Order of two Bloch levels at K in a hexagonal lattice with space group P6₃/m

A particle in the infinite continuum has H = −∇² + V, with

V = −0.8 C₁ + 0.6 C₂
C₁ = [sin x − sin y − sin(x − y)] sin z
C₂ = [sin(2x − y) − sin(x − 2y) − sin(x + y)] sin z

The coordinates are the phases bᵢ·r of the cell's reciprocal basis, so ∇² = ∂x² + ∂x∂y + ∂y² + 0.5∂z², with energies in units of ħ²b₁²/2m. Reciprocal vectors G = (h, j, l) have integer entries, and |G|² = h² + hj + j² + 0.5l².

At Bloch vectors ±k, with k = (1/3, 1/3, 0), sector A is odd under (x, y, z) → (−x, −y, −z) and (x − y, x, z + π). Sector B is odd under (x − y, x, −z) and (−y, x − y, −z + π). Bound their lowest levels, E_A and E_B, and Δ = E_B − E_A.

Bounds are rounded outwards (lower ones down, upper ones up), and each term in a sum's upper bound is rounded up. Percentages, and bounds on Δ for this V, come from the printed numbers.

Term by term V ≥ −(0.8×3 + 0.6×3) = −4.2, and subdividing the cell proves V ≥ v = −2.08.

Sector A has symmetrized waves of kinetic energy 1/3, 5/6, 4/3, …, of which seven are needed.

function | kinetic energy t | mean square
f₁ = sin(2x/3 − y/3) − sin(x/3 − 2y/3) − sin(x/3 + y/3) | 1/3 | 3/2
f₂ = [cos(4x/3 − 2y/3) + cos(2x/3 − 4y/3) + cos(2x/3 + 2y/3)] sin z | 11/6 | 3/4
f₃ = [cos(5x/3 − y/3) + cos(4x/3 − 5y/3) + cos(x/3 + 4y/3)] sin z | 17/6 | 3/4
f₄ = [cos(5x/3 − 4y/3) + cos(4x/3 + y/3) + cos(x/3 − 5y/3)] sin z | 17/6 | 3/4
f₅ = [cos(7x/3 − 2y/3) + cos(5x/3 − 7y/3) + cos(2x/3 + 5y/3)] sin z | 29/6 | 3/4
f₆ = [cos(7x/3 − 5y/3) + cos(5x/3 + 2y/3) + cos(2x/3 − 7y/3)] sin z | 29/6 | 3/4
f₇ = [cos(8x/3 − 4y/3) + cos(4x/3 − 8y/3) + cos(4x/3 + 4y/3)] sin z | 35/6 | 3/4

C₁f₁ = −(1/2) f₃ + (1/2) f₄
C₂f₁ = (1/2) f₂ − (1/2) f₃ − (1/2) f₄ + (1/2) f₅ + (1/2) f₆ − (1/2) f₇
Vf₁ = 0.3 f₂ + 0.1 f₃ − 0.7 f₄ + 0.3 f₅ + 0.3 f₆ − 0.3 f₇

So f₁ has energy θ = 1/3, and squared couplings (after normalization) w₂ = 0.3²/2 = 0.045, w₃ = 0.1²/2 = 0.005, w₄ = 0.7²/2 = 0.245, w₅ = 0.3²/2 = 0.045, w₆ = 0.3²/2 = 0.045 and w₇ = 0.3²/2 = 0.045. Orthogonal to f₁, H ≥ t + v ≥ 5/6 − 2.08 = −187/150. By the Schur complement, any E below −187/150 with Σ w/(t + v − E) ≤ θ − E is a lower bound. At E = −1.25 the sum is 0.045/(301/300) + 0.25/(601/300) + 0.09/(1201/300) + 0.045/(1501/300) ≤ 0.045 + 0.125 + 0.023 + 0.009 = 0.202, and θ − E = 19/12, so E_A ≥ −1.25. Temple's inequality gives nothing from f₁, since −187/150, the bound on the sector's second level, doesn't exceed θ. V averages 0 in f₄, so f₁ + u f₄ has energy (1/3 − 0.7 u + (17/12) u²)/(1 + 0.5 u²), and u = 0.27 gives E_A ≤ 0.24.

Sector B starts at t = 5/6, 11/6, 7/3, …, of which seven are needed.

function | t | mean square
g₁ = [sin(2x/3 − y/3) − sin(x/3 − 2y/3) − sin(x/3 + y/3)] cos z | 5/6 | 3/4
g₂ = [cos(4x/3 − 2y/3) + cos(2x/3 − 4y/3) + cos(2x/3 + 2y/3)] sin 2z | 10/3 | 3/4
g₃ = [cos(5x/3 − y/3) + cos(4x/3 − 5y/3) + cos(x/3 + 4y/3)] sin 2z | 13/3 | 3/4
g₄ = [cos(5x/3 − 4y/3) + cos(4x/3 + y/3) + cos(x/3 − 5y/3)] sin 2z | 13/3 | 3/4
g₅ = [cos(7x/3 − 2y/3) + cos(5x/3 − 7y/3) + cos(2x/3 + 5y/3)] sin 2z | 19/3 | 3/4
g₆ = [cos(7x/3 − 5y/3) + cos(5x/3 + 2y/3) + cos(2x/3 − 7y/3)] sin 2z | 19/3 | 3/4
g₇ = [cos(8x/3 − 4y/3) + cos(4x/3 − 8y/3) + cos(4x/3 + 4y/3)] sin 2z | 22/3 | 3/4

C₁g₁ = −(1/4) g₃ + (1/4) g₄
C₂g₁ = (1/4) g₂ − (1/4) g₃ − (1/4) g₄ + (1/4) g₅ + (1/4) g₆ − (1/4) g₇
Vg₁ = 0.15 g₂ + 0.05 g₃ − 0.35 g₄ + 0.15 g₅ + 0.15 g₆ − 0.15 g₇

Here θ = 5/6, and w₂ = 0.15² = 0.0225, w₃ = 0.05² = 0.0025, w₄ = 0.35² = 0.1225, w₅ = 0.15² = 0.0225, w₆ = 0.15² = 0.0225 and w₇ = 0.15² = 0.0225. E must stay below 11/6 − 2.08 = −37/150. At E = −0.25 the sum is 0.0225/(451/300) + 0.125/(751/300) + 0.045/(1351/300) + 0.0225/(1651/300) ≤ 0.015 + 0.050 + 0.010 + 0.005 = 0.080, and θ − E = 13/12, so E_B ≥ −0.25. Temple fails, as −37/150 ≤ θ. V averages 0 in g₄, so g₁ + u g₄ has energy (5/6 − 0.7 u + (13/3) u²)/(1 + u²), and u = 0.099 gives E_B ≤ 0.80.

So far −0.49 ≤ Δ ≤ 2.05, which leaves the order open. Now let P project on a sector's n functions of least kinetic energy, listed above or not. Ritz's upper bound ignores the rest. Schur's lower bound keeps the couplings to them, but lowers V to −2.08 among them. Aronszajn's lowers W = V + 2.08 ≥ 0 to WP(PWP)⁻¹PW, and also bounds the second level, which Temple's inequality needs.

sector | n | Ritz (upper) | Schur | Aronszajn | Temple | (upper − best lower)/splitting | time
A | 1 | 0.34 | −1.25 | −1.25 | no bound | 257% | 5 ms
A | 3 | 0.34 | −0.37 | −0.32 | no bound | 107% | 5 ms
A | 7 | 0.31 | −0.15 | −0.03 | −3.48 | 55% | 6 ms
A | 17 | 0.168 | 0.147 | 0.148 | −0.102 | 3.2% | 7 ms
A | 39 | 0.1558 | 0.1544 | 0.1544 | 0.1208 | 0.23% | 10 ms
A | 92 | 0.1546858 | 0.1546759 | 0.1546761 | 0.1541842 | 0.0016% | 27 ms
B | 1 | 0.84 | −0.25 | −0.25 | no bound | 176% | 4 ms
B | 3 | 0.84 | 0.67 | 0.70 | no bound | 23% | 5 ms
B | 8 | 0.788 | 0.765 | 0.766 | 0.699 | 3.6% | 5 ms
B | 19 | 0.7777 | 0.7720 | 0.7722 | 0.7482 | 0.89% | 6 ms
B | 43 | 0.77387 | 0.77372 | 0.77372 | 0.77211 | 0.024% | 11 ms
B | 99 | 0.77374193 | 0.77374153 | 0.77374153 | 0.77373299 | 6.5×10⁻⁵% | 30 ms

Hence 0.61905573 ≤ Δ ≤ 0.61906583, and A is lower. Among all the levels at this k (uncertified), E_A is band 3 and E_B is band 9.

First-order perturbation theory gives Δ = 0.5. Second order gives 1/3 − 0.045/1.5 − 0.25/2.5 − 0.09/4.5 − 0.045/5.5 ≈ 0.17515 for A, which is provably too high, by about 3.3% of |Δ|. For B it gives 5/6 − 0.0225/2.5 − 0.125/3.5 − 0.045/5.5 − 0.0225/6.5 ≈ 0.77698, which is provably too high, by about 0.52% of |Δ|.

By Hellmann–Feynman, ⟨C⟩ is a level's slope in that term's amplitude. Every term has mean 0 in f₁ and g₁. The means in the converged states are uncertified, and the last column is proved.

term | mean in state A | in state B | Δ without the term
C₁ | 0.22 | 0.07 | [0.563, 0.564]
C₂ | −0.36 | −0.12 | [0.548, 0.549]